Building the Kantorovich potential of four electrons on 13 sites of a honeycomb lattice

A finite lattice model has four electrons, at most one per site. Along two unit vectors at 60°, the sites are A (0,0), B (2,0), C (3,0), D (0,1), E (1,1), F (3,1), G (4,1), H (1,2), J (2,2), K (4,2), L (2,3), M (3,3), P (3,4):

  A   B C
   D E   F G
      H J   K
         L M
            P

The Coulomb pair energy 120/r is rounded to w = 120, 69, 60, 45, 40, 35, 33, 30, 28, 26, 23, 23, 20 at squared distances r² = 1, 3, 4, 7, 9, 12, 13, 16, 19, 21, 27, 28, 37. The mean occupations are ρ = A 0.2, B 0.4, C 0.4, D 0.2, E 0.4, F 0.4, G 0.2, H 0.4, J 0.4, K 0.2, L 0.4, M 0.2, P 0.2. A plan is a mixture of configurations (lists of occupied sites) with these means, and V is the least mean repulsion of any plan. No quantum state with these occupations has less.

The pair energies are
   B   C   D   E   F   G   H   J   K   L   M   P
A 60  40 120  69  33  26  45  35  23  28  23  20
B    120  69 120  69  45  69  60  35  40  33  26
C         45  69 120  69  60  69  45  45  40  30
D            120  40  30  69  45  26  35  28  23
E                 60  40 120  69  33  45  35  28
F                    120  69 120  69  69  60  40
G                         45  69 120  60  69  45
H                            120  40  69  45  35
J                                 60 120  69  45
K                                     69 120  69
L                                        120  69
M                                            120

Given any potential u on the sites, call a configuration's repulsion minus its sum of u its net energy. If c is the lowest of the 715 net energies, averaging gives V ≥ c + Σ u_i ρ_i. Start from the potential of ρ less the one unit of charge nearest the site (its own first), rounded: u = A 103, B 173, C 175, D 129, E 186, F 203, G 151, H 187, J 216, K 136, L 159, M 137, P 99. The lowest is CEJK, with c = 345 − 175 − 186 − 216 − 136 = −368, so V ≥ −368 + 670.6 = 302.6.

If every lowest configuration has at most k electrons in a set S, but ρ(S) > k, raising u on S by δ gains δ(ρ(S) − k), until a fuller configuration ties. Each step scans many sets for an S with a large gain. It lists the configurations that are lowest, then one that ties with them soonest and its present net energy.
1. S = ABDEHL has ρ = 2 but gets 1 from CEJK. BDJK has 2 there, at 295 − 173 − 129 − 216 − 136 = −359, so δ = 9. Now u = (112, 182, 175, 138, 195, 203, 151, 196, 216, 136, 168, 137, 99), c = −377, V ≥ 311.6.
2. S = GHLMP has ρ = 1.4 but gets none from BDJK, CEJK. AFHM has 2 there, at 275 − 112 − 203 − 196 − 137 = −373, so δ = 4/2 = 2. Now u = (112, 182, 175, 138, 195, 203, 153, 198, 216, 136, 170, 139, 101), c = −377, V ≥ 314.4.
3. S = CDHL has ρ = 1.4 but gets 1 from AFHM, BDJK, BFHM, CEJK, CEJP. BGHL has 2 there, at 328 − 182 − 153 − 198 − 170 = −375, so δ = 2. Now u = (112, 182, 177, 140, 195, 203, 153, 200, 216, 136, 172, 139, 101), c = −379, V ≥ 315.2.
4. S = CFL has ρ = 1.2 but gets at most 1 from AFHM, BDJK, BFHM, BGHL, CDJK, CEJK, CEJP. AEFL has 2 there, at 304 − 112 − 195 − 203 − 172 = −378, so δ = 1. Now u = (112, 182, 178, 140, 195, 204, 153, 200, 216, 136, 173, 139, 101), c = −380, V ≥ 315.4.

The lowest configurations can now be mixed into ρ, and such a plan attains the bound:
probability | configuration | repulsion | sum of u
0.2 | AEFL | 69 + 33 + 28 + 60 + 45 + 69 = 304 | 684
0.2 | BFHM | 69 + 69 + 33 + 69 + 60 + 45 = 345 | 725
0.2 | BGHL | 45 + 69 + 40 + 45 + 60 + 69 = 328 | 708
0.2 | CDJK | 45 + 69 + 45 + 45 + 26 + 60 = 290 | 670
0.2 | CEJP | 69 + 69 + 30 + 69 + 28 + 45 = 310 | 690
Hence V = 0.2·304 + 0.2·345 + 0.2·328 + 0.2·290 + 0.2·310 = 315.4, which is 167.96 below the mean field, Σ_{i<j} w_ij ρ_i ρ_j = 483.36. Relative to that 167.96, the gap was 7.6% initially, 2.3% after step 1, 0.60% after step 2 and 0.12% after step 3.